Temple's bound for H₇⁶⁺ as a piece of the simple cubic lattice

Nuclei 1–7, each of charge 1, are fixed at (0,1,0), (0,1,1), (1,0,2), (1,1,1), (1,1,2), (1,2,1) and (2,2,1), in units of 2. An electron in ℝ³, at distances r₁, …, r₇ from them, has H = −½Δ − 1/r₁ − … − 1/r₇ in atomic units. We enclose its ground energy E from a trial function's mean ⟨H⟩ and variance σ².

Bounds are rounded outwards (lower ones down, upper ones up), and gaps come from the printed numbers. Each basis's ⟨H⟩ and Eckart's numerator are rounded up, and ρ and Eckart's denominator down.

The point group C₃ makes the sites within {1,3,7} and {2,5,6} equivalent. The distances, which the sums use unrounded, are
site | to 1 | to 2 | to 3 | to 4 | to 5 | to 6 | to 7 | others' charge/distance, summed | ⟨H⟩ in its 1s orbital
1 | 0 | 2 | 4.90 | 2.83 | 4.47 | 3.46 | 4.90 | 1.77 | −2.24
2 | 2 | 0 | 3.46 | 2 | 2.83 | 2.83 | 4.47 | 2.22 | −2.65
4 | 2.83 | 2 | 2.83 | 0 | 2 | 2 | 2.83 | 2.56 | −2.96

The ground state has no node, so the group leaves it unchanged, and all trial functions below are invariant too. If ρ is at most the next level of that symmetry, then ⟨(H−E)(H−ρ)⟩ ≥ 0, so E ≥ ⟨H⟩ − σ²/(ρ − ⟨H⟩) once ⟨H⟩ < ρ. Birman–Schwinger with N Sturmian shells on each of the 7 sites and a bounded tail certifies these floors under the first three such levels:
N | lowest | second | third | time
2 | −4.60 | −4.50 | −4.45 | 30 ms
4 | −3.27 | −2.65 | −2.55 | 60 ms
6 | −3.18 | −2.38 | −2.25 | 0.2 s
8 | −3.16 | −2.35 | −2.21 | 0.6 s
11 | −3.154 | −2.336 | −2.187 | 5.7 s
So take ρ = −2.34.

As a first trial function u, add up
e^(−0.6rᵢ²) + e^(−4rᵢ²) for i = 1,3,7;
4e^(−0.6rᵢ²) + 2e^(−4rᵢ²) for i = 2,5,6;
e^(−0.12r₄²) + 10e^(−0.6r₄²) + 5e^(−4r₄²).
With T = −½Δ and V = T − H, normalized u has ⟨T⟩ = 0.561, ⟨V⟩ = 3.664, ‖Tu‖² = 1.053, 2⟨Tu,Vu⟩ = 5.696 and ⟨V²⟩ = 14.646. So ⟨H⟩ is in [−3.104, −3.103] and σ² = ‖Hu‖² − ⟨H⟩² ≈ 1.053 − 5.696 + 14.646 − 9.630, from unrounded integrals, is at most 0.374, which gives E ≥ −3.104 − 0.374/0.763 ≥ −3.60.

Now give each site Gaussians with exponents 0.03×2.5ʲ, j = 0–31 for s, 1–10 for p, 1–6 for d and 2–4 for f, and keep their combinations of that symmetry; the interval integrals take 23 s. Temple uses the Ritz vector, and Lehmann's bound is Temple's maximized over the basis, which grows in j or in angular momentum, whichever gives the smaller σ². The split is the percentage of σ² within 0.1 of a site, from 0.1 to 1, and beyond 1 (uncertified).
basis | size | ⟨H⟩ | σ² ≤ | split | Temple | Lehmann | its gap/(−E)
s, j≤3 | 12 | −3.071 | 0.517 | 33/52/15 | −3.78 | −3.70 | 20%
s, j≤6 | 21 | −3.116 | 0.326 | 68/20/12 | −3.54 | −3.47 | 11%
s, j≤10 | 33 | −3.118 | 0.122 | 42/26/32 | −3.28 | −3.26 | 4.5%
sp, j≤10 | 103 | −3.1497 | 0.0490 | 95/3/2 | −3.211 | −3.206 | 1.8%
sp, j≤15 | 118 | −3.14977 | 0.00669 | 74/13/13 | −3.1581 | −3.1577 | 0.25%
sp, j≤20 | 133 | −3.14977 | 0.00231 | 23/38/39 | −3.1527 | −3.1523 | 0.080%
spd, j≤20 | 199 | −3.150035 | 0.000707 | 71/12/17 | −3.15091 | −3.15086 | 0.026%
spd, j≤25 | 214 | −3.150035 | 0.000265 | 22/32/46 | −3.15037 | −3.15032 | 0.0090%
spdf, j≤25 | 265 | −3.1500588 | 8.23×10⁻⁵ | 66/19/15 | −3.150161 | −3.150149 | 0.0029%
spdf, j≤31 | 283 | −3.1500588 | 3.49×10⁻⁵ | 20/44/36 | −3.150102 | −3.150092 | 0.0011%
In the last row Temple's bound is 3.49×10⁻⁵/0.810 ≈ 4.3×10⁻⁵ under ⟨H⟩, and beats the Sturmian floor −3.154.

Raising the top exponent from 286 to 27940 divides σ² by 7.3 and lifts Temple's bound by 0.053, while the unrounded ⟨H⟩ moves by 6×10⁻⁶. A missing cusp costs variance in proportion to (charge × ψ)² at the site. The best ψ has |ψ| = 0.064 at {1,3,7}, |ψ| = 0.24 at {2,5,6} and |ψ| = 0.52 at {4}, which, counting every site, predicts shares of 3%, 38% and 59%; within 0.1 of the sites, the row sp, j≤10 has 3%, 37% and 60%.

Leaving out some of the 283 functions moves the two unrounded bounds as follows:
left out | ⟨H⟩ rises by | Lehmann falls by
j>10 | 6.2×10⁻⁶ | 0.054
exponents up to 0.075 | 1.1×10⁻⁷ | 9.8×10⁻⁷
p | 0.0012 | 0.0099
d | 8.2×10⁻⁵ | 0.00067
f | 2.3×10⁻⁵ | 0.00017
those on {1,3,7} | 0.0013 | 0.0033
those on {2,5,6} | 0.020 | 0.023
those on {4} | 0.021 | 0.019

The second level's floor from N = 2, −4.50, is under E itself and can't serve as ρ. With ρ = −2.65 from N = 4, Temple's last gap would be 7.0×10⁻⁵ in place of 4.3×10⁻⁵. Ignoring symmetry, ρ couldn't exceed the first excited level, about −2.610 (uncertified), which would widen the gap at least 1.4-fold. Lehmann's method with two levels under ρ = −2.19 gives E ≥ −3.150087. Its floor for the second level of this symmetry, with the second Ritz value, puts that level in [−2.32933, −2.32902], which is [0.82072, 0.82107] above E. By Eckart's inequality, at most (⟨H⟩ − E)/(ρ − E) ≤ 2.9×10⁻⁵/0.810 ≤ 3.6×10⁻⁵ of the last Ritz vector's squared norm lies outside the true state. Altogether −3.150087 ≤ E ≤ −3.1500588.